Temple's bound for an excited level of H₈⁷⁺ as a staggered trigonal dumbbell

Nucleus 1 (charge 1) is at (0,0,1.6); nucleus 2 (charge 1) is at (0,0,−1.6); nuclei 3–5 (charge 1) are at height z = 3.2, 2.4 from the z axis, at azimuths 0°, 120° and 240°; nuclei 6–8 (charge 1) are at height z = −3.2, 2.4 from the z axis, at azimuths 60°, 180° and 300°. They are held fixed. An electron in ℝ³, at distances r₁, …, r₈ from them, has H = −½Δ − 1/r₁ − … − 1/r₈ in atomic units. We enclose the lowest level E that transforms like sin 3φ (φ is the azimuth) under D₃d, about the centroid, from a trial function's mean ⟨H⟩ and variance σ².

Bounds are rounded outwards (lower ones down, upper ones up), and gaps come from the printed numbers. Each basis's ⟨H⟩ and Eckart's numerator are rounded up, and ρ and Eckart's denominator down.

The point group D₃d makes the sites within {1,2} and {3–8} equivalent. The distances, which the sums use unrounded, are
site | to 1 | to 2 | to 3 | to 4 | to 5 | to 6 | to 7 | to 8 | others' charge/distance, summed
1 | 0 | 3.2 | 2.88 | 2.88 | 2.88 | 5.37 | 5.37 | 5.37 | 1.91
3 | 2.88 | 5.37 | 0 | 4.16 | 4.16 | 6.84 | 8 | 6.84 | 1.43

All trial functions below have E's symmetry. If ρ is at most the next level of that symmetry, then ⟨(H−E)(H−ρ)⟩ ≥ 0, so E ≥ ⟨H⟩ − σ²/(ρ − ⟨H⟩) once ⟨H⟩ < ρ. Birman–Schwinger with N Sturmian shells on each of the 8 sites and a bounded tail certifies these floors under the first three such levels:
N | lowest | second | third | time
2 | −4.02 | −3.56 | −3.56 | 7 ms
4 | −1.82 | −1.52 | −1.50 | 10 ms
6 | −1.28 | −1.07 | −0.954 | 20 ms
8 | −1.19 | −0.926 | −0.844 | 40 ms
12 | −1.17 | −0.873 | −0.829 | 0.2 s
19 | −1.167 | −0.8683 | −0.8272 | 6.3 s
So take ρ = −0.869.

Now give each site Gaussians with exponents 0.012×2.5ʲ, j = 0–16 for p, 0–7 for d and 2–5 for f, and keep their combinations of that symmetry; the interval integrals take 15 s. Temple uses the Ritz vector, and Lehmann's bound is Temple's maximized over the basis, which grows in j or in angular momentum, whichever gives the smaller σ². The split is the percentage of σ² within 0.1 of a site, from 0.1 to 1, and beyond 1 (uncertified).
basis | size | ⟨H⟩ | σ² ≤ | split | Temple | Lehmann | its gap/(−E)
p, j≤4 | 5 | −1.089 | 0.0248 | <1/19/81 | −1.21 | −1.20 | 9.5%
pd, j≤4 | 15 | −1.1506 | 0.0154 | <1/24/76 | −1.206 | −1.185 | 2.9%
pdf, j≤4 | 27 | −1.16585 | 0.00314 | 1/77/22 | −1.1765 | −1.1692 | 0.29%
pdf, j≤6 | 37 | −1.16628 | 0.000426 | 9/56/35 | −1.1678 | −1.1676 | 0.11%
pdf, j≤8 | 41 | −1.166287 | 0.000171 | 7/9/84 | −1.16687 | −1.16668 | 0.034%
pdf, j≤11 | 44 | −1.166287 | 0.000156 | 1/7/92 | −1.16682 | −1.16657 | 0.024%
pdf, j≤16 | 49 | −1.166287 | 0.000157 | 1/7/92 | −1.16682 | −1.16657 | 0.024%
In the last row Temple's bound is 0.000157/0.297 ≈ 0.00053 under ⟨H⟩, and beats the Sturmian floor −1.167.

Raising the top exponent from 2.9 to 18 divides σ² by 2.5 and lifts Temple's bound by 0.00093, while the unrounded ⟨H⟩ moves by 5×10⁻⁶. In the row pdf, j≤4, Lehmann's vector cuts Temple's error, measured from −1.166287, 3.5-fold although only 76% of it is the wanted state; 23% is the last row's second Ritz state, at −0.868.

Leaving out some of the 49 functions moves the two unrounded bounds as follows:
left out | ⟨H⟩ rises by | Lehmann falls by
j>8 | 4.1×10⁻⁸ | 0.00011
exponents up to 0.03 | 1.3×10⁻⁵ | 2.0×10⁻⁵
d | 0.00047 | 0.0021
f | 0.014 | 0.0052
those on {1,2} | 0.0020 | 0.0023
those on {3–8} | 0.010 | 0.017

The second level's floor from N = 4, −1.52, is under E itself and can't serve as ρ. With ρ = −1.07 from N = 6, Temple's last gap would be 0.0016 in place of 0.00053. Lehmann's method with two levels under ρ = −0.828 gives E ≥ −1.16655. Its floor for the second level of this symmetry is no better than the Sturmian one, which, with the second Ritz value, puts that level in [−0.86830, −0.86753], which is [0.2979, 0.2991] above E. By Eckart's inequality, at most (⟨H⟩ − E)/(ρ − E) ≤ 0.00027/0.297 ≤ 0.00091 of the last Ritz vector's squared norm lies outside the true state. Altogether −1.16655 ≤ E ≤ −1.166287.